How coarsely a T2′ certificate can be rounded

Example 1: triplet pyruvic acid, in the valence orbitals of 6-31G

Triplet pyruvic acid (C₃H₄O₃, SMILES CC(=O)C(=O)O, with its heavy atoms numbered from the left). Its nuclei are fixed at these points, in Å:
C1 0.763 −1.738 0
C2 −0.295 −0.658 0
O3 −1.512 −0.889 0
C4 0.226 0.706 0
O5 1.427 0.973 0
O6 −0.763 1.619 0
H7 0.631 −2.361 0.884
H8 0.631 −2.361 −0.884
H9 1.743 −1.269 0
H10 −0.381 2.509 0
We keep 34 electrons in 28 localized ROHF/6-31G valence orbitals of the triplet, freeze 12 core electrons and leave out everything beyond the span of the intrinsic atomic orbitals (built on a minimal ANO-RCC basis). Filled in Hartree–Fock: 1 = σ(C1–C2), 2 = σ(C1–H7), 3 = σ(C1–H8), 4 = σ(C1–H9), 5 = σ(C2–O3), 6 = πz(C2–O3), 7 = σ(C2–C4), 8 = sp(O3), 9 = σ(C4–O5), 10 = πz(C4–O5), 11 = σ(C4–O6), 12 = sp(O5), 13 = p(O5), 14 = sp(O6), 15 = pz(O6), 16 = σ(O6–H10). Half filled: 17 = πz*(C2–O3), 18 = p(O3). Empty: 19 = σ*(C1–C2), 20 = σ*(C1–H7), 21 = σ*(C1–H8), 22 = σ*(C1–H9), 23 = σ*(C2–O3), 24 = σ*(C2–C4), 25 = πz*(C2–C4–O5), 26 = σ*(C4–O5), 27 = σ*(C4–O6), 28 = σ*(O6–H10).

H is the Hamiltonian in these orbitals, defined by its integrals rounded to doubles, and E₀ is its lowest triplet energy, in this finite basis and not the continuum. Energies are in millihartree, measured from the Hartree–Fock energy, rounded to −340.28475 hartree. Hartree–Fock means the solution that our iterations reach, which need not be the lowest. Bounds are proved, rounding errors included, and other numbers are only computed. The bounds are rounded outwards, and the windows between them come from the printed numbers. A solve can stop short of its optimum, usually by under 0.1 millihartree, so two solves of the same program can differ slightly.

A lower bound L comes from a semidefinite program that writes H − L as a sum of squares, plus terms that vanish at this electron number and spin. The P, Q and G conditions supply the squares O†O in which O is a sum of terms a_p a_q (P), of terms a†_p a†_q (Q), or of terms a†_p a_q and a constant (G). The T2′ condition supplies (C + u)†(C + u) + (C + v)(C + v)†, whose three-body parts cancel. Here C is a sum of cubic terms a†_p a_q a_r, and u and v are sums of single annihilators. We take the state with S_z = S, and use the terms of T2′ that change S_z by ½. The dual program minimizes the energy over one- and two-electron density matrices that give the vanishing terms a zero mean and no allowed square a negative one. No real state need have these relaxed density matrices.

An upper bound comes from a trial state, for which we try two or more choices of orbitals and starting point, suggested by a rough solve with T2′, and keep the most promising. Apart from the bound, we compute the state's second-order perturbation correction, from a random sample of its terms if there are too many to sum.

A selected-CI trial state of about 1 million determinants in localized orbitals gives E₀ ≤ −301.0, and second-order perturbation theory would lower its energy by 4.3. P, Q and G give E₀ ≥ −424.2, so the window between the bounds is 123.2 wide.

With T2′, E₀ ≥ −310.6, a window of 9.6. We write each block of that certificate as orthogonal squares. Its Q, G and cubic terms then have about 2.1 million nonzero coefficients, in √hartree. That number can depend on how many T2′ squares our solver starts with. We would like fewer and shorter coefficients. The few constants and single annihilators stay as they are, once the other terms are normal-ordered with respect to Hartree–Fock.

Any coefficients prove some bound. Subtract the Q, G and T2′ squares and the vanishing terms from H, choosing the latter so that no one-electron part is left. What remains is a constant c plus a sum over pairs of electrons of one two-electron operator K, which in an exact certificate would be the Gram matrix of the P squares. Each pair contributes at least K's lowest eigenvalue λ for its spin. With 18 electrons of spin up and 16 of spin down, there are 18·17/2 = 153 pairs ↑↑, 18·16 = 288 pairs ↑↓ and 16·15/2 = 120 ↓↓. So E₀ ≥ c + 153 λ(↑↑) + 288 λ(↑↓) + 120 λ(↓↓). In the tables we round c and each λ down, and work out that bound from them.

First we round each coefficient to a multiple of 2⁻ᵇ. That perturbs K, and does most harm where K was nearly zero. Its eigenvalues under 1 millihartree number m = 378 of 378 for ↑↑ pairs, 776 of 784 for ↑↓ pairs and 378 of 378 for ↓↓ pairs. If the perturbation's elements in that subspace were independent, with the root mean square s, Wigner's semicircle law would put λ at −2s√m.
b | nonzero coefficients | s (↑↑, ↑↓, ↓↓) | −2s√m | c | λ(↑↑) | λ(↑↓) | λ(↓↓) | E₀ ≥
25 | 99% | 1.2×10⁻⁵, 1.2×10⁻⁵, 1.1×10⁻⁵ | −4.7×10⁻⁴, −6.7×10⁻⁴, −4.3×10⁻⁴ | −310.53 | −0.0005 | −0.0007 | −0.0005 | −310.9
23 | 98% | 4.8×10⁻⁵, 4.6×10⁻⁵, 4.5×10⁻⁵ | −0.0019, −0.0026, −0.0017 | −310.53 | −0.0020 | −0.0028 | −0.0019 | −311.9
21 | 94% | 1.9×10⁻⁴, 1.9×10⁻⁴, 1.8×10⁻⁴ | −0.0074, −0.011, −0.0070 | −310.53 | −0.0075 | −0.0107 | −0.0075 | −315.7
17 | 76% | 0.0029, 0.0028, 0.0027 | −0.11, −0.16, −0.10 | −310.56 | −0.119 | −0.165 | −0.110 | −389.5
13 | 45% | 0.042, 0.040, 0.040 | −1.6, −2.2, −1.6 | −310.44 | −1.75 | −2.48 | −1.71 | −1497.7
11 | 24% | 0.15, 0.14, 0.14 | −5.8, −7.8, −5.4 | −317.17 | −6.31 | −9.53 | −6.24 | −4776.1
5 | 0.3% | 3.0, 2.7, 3.1 | −120, −150, −120 | −50.10 | −99.9 | −158 | −101 | −72958.8

Next we instead drop the coefficients below a threshold, and keep the others exact.
threshold | nonzero coefficients | c | λ(↑↑) | λ(↑↓) | λ(↓↓) | E₀ ≥
1×10⁻⁶ | 86% | −310.53 | −0.0106 | −0.0170 | −0.0107 | −318.4
3×10⁻⁶ | 78% | −310.53 | −0.0330 | −0.0561 | −0.0324 | −335.7
3×10⁻⁴ | 21% | −306.55 | −6.87 | −11.8 | −6.97 | −5592.5
0.003 | 3.1% | −163.41 | −42.5 | −67.5 | −38.5 | −30726.0
0.01 | 0.6% | 429.18 | −82.3 | −132 | −78.4 | −59586.8

Last, we round only the cubic terms, hold them fixed, and solve again for P, Q and G in full precision, so that those can absorb the error. To leave them more room, we may first multiply the sum of the T2′ squares by a factor θ. Without rounding, that would lose at most (1 − θ) times the 113.6 that T2′ gains. And the loss can't be less than the rounded squares' mean at the optimal relaxed density matrices, where the exact squares vanish. Our relaxed density matrices aren't fully converged, which can shift the means below by several tenths either way.
b | θ | nonzero cubic coefficients | mean of the rounded squares | E₀ ≥ | loss
8 | 1 | 88,000 | 43.9 | −2577.8 | 2267.2
8 | 0.97 | 87,000 | 43.2 | −2198.1 | 1887.5
8 | 0.9 | 84,000 | 41.6 | −1461.7 | 1151.1
7 | 1 | 41,000 | 80.3 | −3737.6 | 3427.0
7 | 0.97 | 40,000 | 78.8 | −3310.5 | 2999.9
7 | 0.8 | 35,000 | 69.9 | −1431.4 | 1120.8
6 | 1 | 15,000 | 129 | −4800.3 | 4489.7
6 | 0.97 | 15,000 | 127 | −4377.1 | 4066.5
6 | 0.5 | 8,600 | 77.6 | −644.9 | 334.3

Example 2: the radical HLiP (SMILES [Li][PH]), in 6-31G

The definitions and methods carry over from above, with every symbol now referring to this example.

The radical HLiP (SMILES [Li][PH]). Its nuclei are fixed at these points, in Å:
Li 0.076 −1.922 0
P −0.096 0.334 0
H 1.217 0.755 0
We keep 7 electrons in 18 localized ROHF/6-31G orbitals of the doublet, and freeze 12 core electrons. Filled in Hartree–Fock: 1 = σ(Li–P), 2 = sp(P), 3 = σ(P–H). Half filled: 4 = pz(P). Empty: 5 = sp(Li), 6 = px(Li), 7 = pz(Li), 8 = σ*(Li–P), 9 = σ*(P–H). Outer (empty, and beyond the valence shells): 10–13 = s, px, py, pz on Li; 14–17 = s, px, py, pz on P; 18 = s on H.

H is the Hamiltonian in these orbitals, defined by its integrals rounded to doubles, and E₀ is its lowest doublet energy, in this finite basis and not the continuum. Energies are in millihartree, measured from the Hartree–Fock energy, rounded to −348.69781 hartree.

A selected-CI trial state of about 200,000 determinants in natural orbitals gives E₀ ≤ −61.19, and second-order perturbation theory would lower its energy by less than 0.01. P, Q and G give E₀ ≥ −75.26, so the window between the bounds is 14.07 wide.

With T2′, E₀ ≥ −61.51, a window of 0.32. We write each block of that certificate as orthogonal squares. Its Q, G and cubic terms then have about 250,000 nonzero coefficients, in √hartree.

With 4 electrons of spin up and 3 of spin down, there are 4·3/2 = 6 pairs ↑↑, 4·3 = 12 pairs ↑↓ and 3·2/2 = 3 ↓↓. So E₀ ≥ c + 6 λ(↑↑) + 12 λ(↑↓) + 3 λ(↓↓).

First we round each coefficient to a multiple of 2⁻ᵇ. That perturbs K, and does most harm where K was nearly zero. Its eigenvalues under 1 millihartree number m = 94 of 153 for ↑↑ pairs, 200 of 324 for ↑↓ pairs and 87 of 153 for ↓↓ pairs.
b | nonzero coefficients | s (↑↑, ↑↓, ↓↓) | −2s√m | c | λ(↑↑) | λ(↑↓) | λ(↓↓) | E₀ ≥
21 | 100% | 1.1×10⁻⁴, 1.1×10⁻⁴, 1.1×10⁻⁴ | −0.0021, −0.0031, −0.0021 | −61.508 | −0.0022 | −0.0035 | −0.0025 | −61.58
17 | 98% | 0.0017, 0.0018, 0.0018 | −0.033, −0.051, −0.034 | −61.510 | −0.0384 | −0.0560 | −0.0371 | −62.53
15 | 93% | 0.0070, 0.0072, 0.0073 | −0.14, −0.20, −0.14 | −61.529 | −0.151 | −0.240 | −0.140 | −65.74
13 | 82% | 0.028, 0.029, 0.029 | −0.54, −0.82, −0.54 | −61.798 | −0.585 | −0.918 | −0.591 | −78.10
11 | 63% | 0.11, 0.11, 0.11 | −2.1, −3.1, −2.1 | −61.902 | −2.45 | −3.85 | −2.43 | −130.10
9 | 36% | 0.45, 0.45, 0.45 | −8.7, −13, −8.4 | −72.827 | −11.2 | −15.0 | −9.37 | −348.14
7 | 9.5% | 1.6, 1.5, 1.6 | −31, −42, −30 | −73.960 | −37.0 | −55.0 | −35.0 | −1060.96

Next we instead drop the coefficients below a threshold, and keep the others exact.
threshold | nonzero coefficients | c | λ(↑↑) | λ(↑↓) | λ(↓↓) | E₀ ≥
1×10⁻⁶ | 99% | −61.508 | −0.0004 | −0.0010 | −0.0003 | −61.53
1×10⁻⁵ | 95% | −61.508 | −0.0103 | −0.0147 | −0.0127 | −61.79
3×10⁻⁵ | 89% | −61.520 | −0.0462 | −0.0689 | −0.0508 | −62.78
1×10⁻⁴ | 77% | −61.505 | −0.268 | −0.410 | −0.290 | −68.91
0.003 | 13% | 10.657 | −29.1 | −42.8 | −26.8 | −757.95

Last, we round only the cubic terms, hold them fixed, and solve again for P, Q and G in full precision, so that those can absorb the error. To leave them more room, we may first multiply the sum of the T2′ squares by a factor θ. Without rounding, that would lose at most (1 − θ) times the 13.75 that T2′ gains. Our relaxed density matrices aren't fully converged, which can shift the means below by several tenths either way.
b | θ | nonzero cubic coefficients | mean of the rounded squares | E₀ ≥ | loss
13 | 1 | 190,000 | 0.05 | −64.61 | 3.10
13 | 0.95 | 190,000 | 0.05 | −62.13 | 0.62
13 | 0.9 | 190,000 | 0.04 | −62.70 | 1.19
8 | 1 | 48,000 | 11.9 | −269.85 | 208.34
8 | 0.97 | 47,000 | 11.7 | −201.64 | 140.13
8 | 0.7 | 40,000 | 10.1 | −87.03 | 25.52
7 | 1 | 21,000 | 22.6 | −460.07 | 398.56
7 | 0.8 | 17,000 | 19.5 | −144.43 | 82.92
7 | 0.7 | 16,000 | 17.8 | −119.38 | 57.87